Heat-bath dynamics of sequences of 3 letters with forbidden neighbours

Each site of an infinite chain holds one of a, b, c. There may be no string cb. A configuration's weight has a factor 2 for each c. At rate 1 each site is redrawn given all the others. Bound the generator's gap Δ in equilibrium.

All bounds are rounded outwards (lower ones down, upper ones up). The percentage width comes from the printed bounds, as does the percentage after “at least”, which is rounded down.

Minus the generator is H = Σhᵢ, with projectors hᵢ = 1 − (conditional average over site i). In each context, with a dot for that site, the odds of a:b:c are
1:1:2 in a·a a·c b·a b·c
1:1:0 in a·b b·b
1:0:2 in c·a c·c
Elsewhere its value is forced.
The moves connect all fillings of 2 or more sites, so only constants are invariant.

Path coupling gives Δ ≥ κ if a one-site difference between two copies always heals faster, by κ, than it spreads. The same update rule extends to forbidden configurations, so the copies may pass through those. The difference heals at rate 1, and spreads at the total variation by which it shifts a neighbour's law. When the site beyond is a, b, c, that is:
difference | left | right | worst total
a/b | 1/2, 1/2, 2/3 | 0, 0, 0 | 2/3
a/c | 0, 0, 0 | 1/4, 1/2, 1/4 | 1/2
b/c | 1/2, 1/2, 2/3 | 1/4, 1/2, 1/4 | 7/6
So κ = 1 − 7/6 = −1/6, which fails.

On 2 free sites (in parentheses) between fixed ones, the nonzero blocks of H are
a(aa,ab,ac,ba,bb,bc,ca,cc)a (and 3 more with this spectrum): [[18,−3,−6,−3,0,0,−6,0], [−3,15,−6,0,−6,0,0,0], [−3,−3,15,0,0,−3,0,−6], [−3,0,0,18,−3,−6,−6,0], [0,−6,0,−3,15,−6,0,0], [0,0,−3,−3,−3,15,0,−6], [−3,0,0,−3,0,0,14,−8], [0,0,−3,0,0,−3,−4,10]]/12, characteristic polynomial x(x − 1)²(x − 2)³(8x² − 16x + 7), eigenvalues 0, (4 − √2)/4, 1 (×2), (4 + √2)/4, 2 (×3)
a(aa,ab,ba,bb,ca)b (and 1 more with this spectrum): [[5,−2,−1,0,−2], [−2,4,0,−2,0], [−1,0,5,−2,−2], [0,−2,−2,4,0], [−1,0,−1,0,2]]/4, eigenvalues 0, 1/2, 1, 3/2, 2
c(aa,ab,ac,ca,cc)a (and 1 more with this spectrum): [[17,−3,−6,−8,0], [−3,9,−6,0,0], [−3,−3,14,0,−8], [−4,0,0,12,−8], [0,0,−4,−4,8]]/12, characteristic polynomial x(x − 1)(x − 2)(6x² − 12x + 5), eigenvalues 0, (6 − √6)/6, 1, (6 + √6)/6, 2
c(aa,ab,ca)b: [[7,−3,−4], [−3,3,0], [−2,0,2]]/6, characteristic polynomial x(3x² − 6x + 2), eigenvalues 0, (3 − √3)/3, (3 + √3)/3

A short certificate, checked exactly, is M = {h₁,h₂} + ΣᵢΣ_P aᵢ(P) Pᵢ ≥ 0, where h = ΣP, with one projector P for each context:
context | a₁, a₂ | 1 − Σa
a·a, b·c | 0.35, 0.36 | 0.29
a·b, b·b | −0.2, 0.91 | 0.29
a·c, b·a | 0.36, 0.35 | 0.29
c·a, c·c | 0.6, 0.11 | 0.29
The anticommutators have total weight 1 at distance 1, as in H², and farther terms commute and have products ≥ 0. So the translates of M add up to at most H² − 0.29H, and Δ ≥ 0.29.

The transfer matrix on a, b, c is [[1,1,2], [1,1,2], [1,0,2]]. From x(x² − 4x + 2) = 0 its top eigenvalue is 2 + √2, with left vector (1, 0.4142, 2) and right (1, 1, 0.7071). Unrounded, these give P(aa) = 0.104, P(ab) = 0.104, P(ac) = 0.146, P(ba) = 0.0429, P(bb) = 0.0429, P(bc) = 0.0607, P(ca) = 0.207, P(cc) = 0.293, which add up to 1 before rounding.

Upper bounds. A test function Σₓe^(ikx)uₓ gives Δ ≤ f/S, its Dirichlet form over its variance, per site. Below, [w] is 1 where the string w occurs and 0 elsewhere. For u = [b] − [c] at k = 0, f sums probability × rate × |change|² over one direction of each move that contributes: (b→a)a 0.04289 × 1/4 × 1; (b→a)b 0.04289 × 1/2 × 1; (b→a)c 0.06066 × 1/4 × 1; a(c→a) 0.1464 × 1/4 × 1; a(c→b) 0.1464 × 1/4 × 4; b(c→a) 0.06066 × 1/4 × 1; b(c→b) 0.06066 × 1/4 × 4; c(c→a) 0.2929 × 1/3 × 1. S is the Fourier sum of the covariances at all distances, and both come from unrounded values. The best few distinct bounds from each length of string, with k the best multiple of π/2 or π/3 for each u:
u | mean | covariance at distance 0, 1, … | k | S | f | Δ ≤
[b] | 0.146 | 0.125, 0.0214, 0.00368 | 0 | 0.1768 | 0.09911 | 0.561
[c] | 0.500 | 0.250, 0.0429, 0.00736 | 0 | 0.3536 | 0.2012 | 0.570
[a] − [b] | 0.207 | 0.457, −0.0429, −0.00736 | π | 0.5303 | 0.3905 | 0.737
[b] − [c] | −0.354 | 0.521, 0.150, 0.0258 | 0 | 0.8839 | 0.4038 | 0.457
[ab] | 0.104 | 0.0928, −0.0107, −0.00184 | π/3 | 0.08462 | 0.07636 | 0.903
[cc] | 0.293 | 0.207, 0.0858, 0.0147 | 0 | 0.4142 | 0.3299 | 0.797
[cab] | 0.0607 | 0.0570, −0.00368, −0.00368 | π | 0.0581 | 0.0603 | 1.04
[ccc] | 0.172 | 0.142, 0.0711, 0.0294 | 0 | 0.355 | 0.357 | 1.01
Optimizing u on 2, 3, 4, 5, 6 sites (5, 13, 34, 89, 233 parameters, 0.4 s) gives Δ ≤ 0.45182, 0.45114, 0.45109, 0.451087, 0.451086 at k = 0.

Lower bounds. Let εₘ be the least nonzero level of m consecutive terms with the worst fixed boundary. Terms more than 1 apart commute, so their products are ≥ 0, and ‖h‖ ≤ 1. Squaring the block and adding its translates, as Knabe did, then gives Δ ≥ (mεₘ − 1)/(m − 1). Gosset and Mozgunov's weights j(m + 1 − j) on the terms give (28/27)(ε₆ − 3/28) at m = 6. More flexibly, a semidefinite program makes Σᵢⱼhᵢhⱼ/(m − |i − j|) − γΣhᵢ/m + Y⊗1 − 1⊗Y ≥ 0 on the block, where Y acts on the excited states of m − 1 terms, within each class of strings that they connect. Over all translates Y cancels and only distant products are missing, so H² ≥ γH and Δ ≥ γ.
m | largest matrix | εₘ ≥ | that boundary | Knabe | Gosset–Mozgunov | unknowns in Y | γ | seconds
2 | 8 | 0.4226 | c…b | none | none | 16 | 0.439 | 0.05
3 | 21 | 0.4226 | c…b | 0.1339 | 0.170 | 155 | 0.4500 | 0.1
4 | 55 | 0.4226 | c…b | 0.230 | 0.265 | 1180 | 0.450986 | 1
5 | 144 | 0.4226 | c…b | 0.278 | 0.305 | – | not run | 0.05
6 | 377 | 0.4226 | c…b | 0.307 | 0.327 | – | not run | 0.5

What mattered at m = 4. Each version of that inequality is limited by a worst block state (uncertified), whose products at distance 0, 1, … add up to about the best γ, in units of its energy. With Y = 0 it has 4, 17, 46, 33% of its energy on successive terms, whereas Y forces equal shares.
version | % of its energy in the leading contexts | products by distance | γ
Y = 0 | a·b: 27, a·a: 26, c·a: 19, b·b: 11, the rest: 17 | 1.000, −0.770, ≈0, ≈0 | 0.230
no products beyond distance 1 | a·a: 23, a·c: 23, b·a: 15, b·c: 14, the rest: 25 | 1.000, −0.557 | 0.4432
full | a·c: 29, a·a: 22, b·c: 13, b·a: 11, the rest: 25 | 1.000, −0.551, 0.002, 0.0001 | 0.450986

So 0.450986 ≤ Δ ≤ 0.451086, a width of 0.022% of the upper bound. The level ε₆ ≤ 0.4227, with <1, 2, 6, 16, 44, 32% of its energy on successive terms, lies at least 6.2% below Δ: the ends put it inside the bulk gap.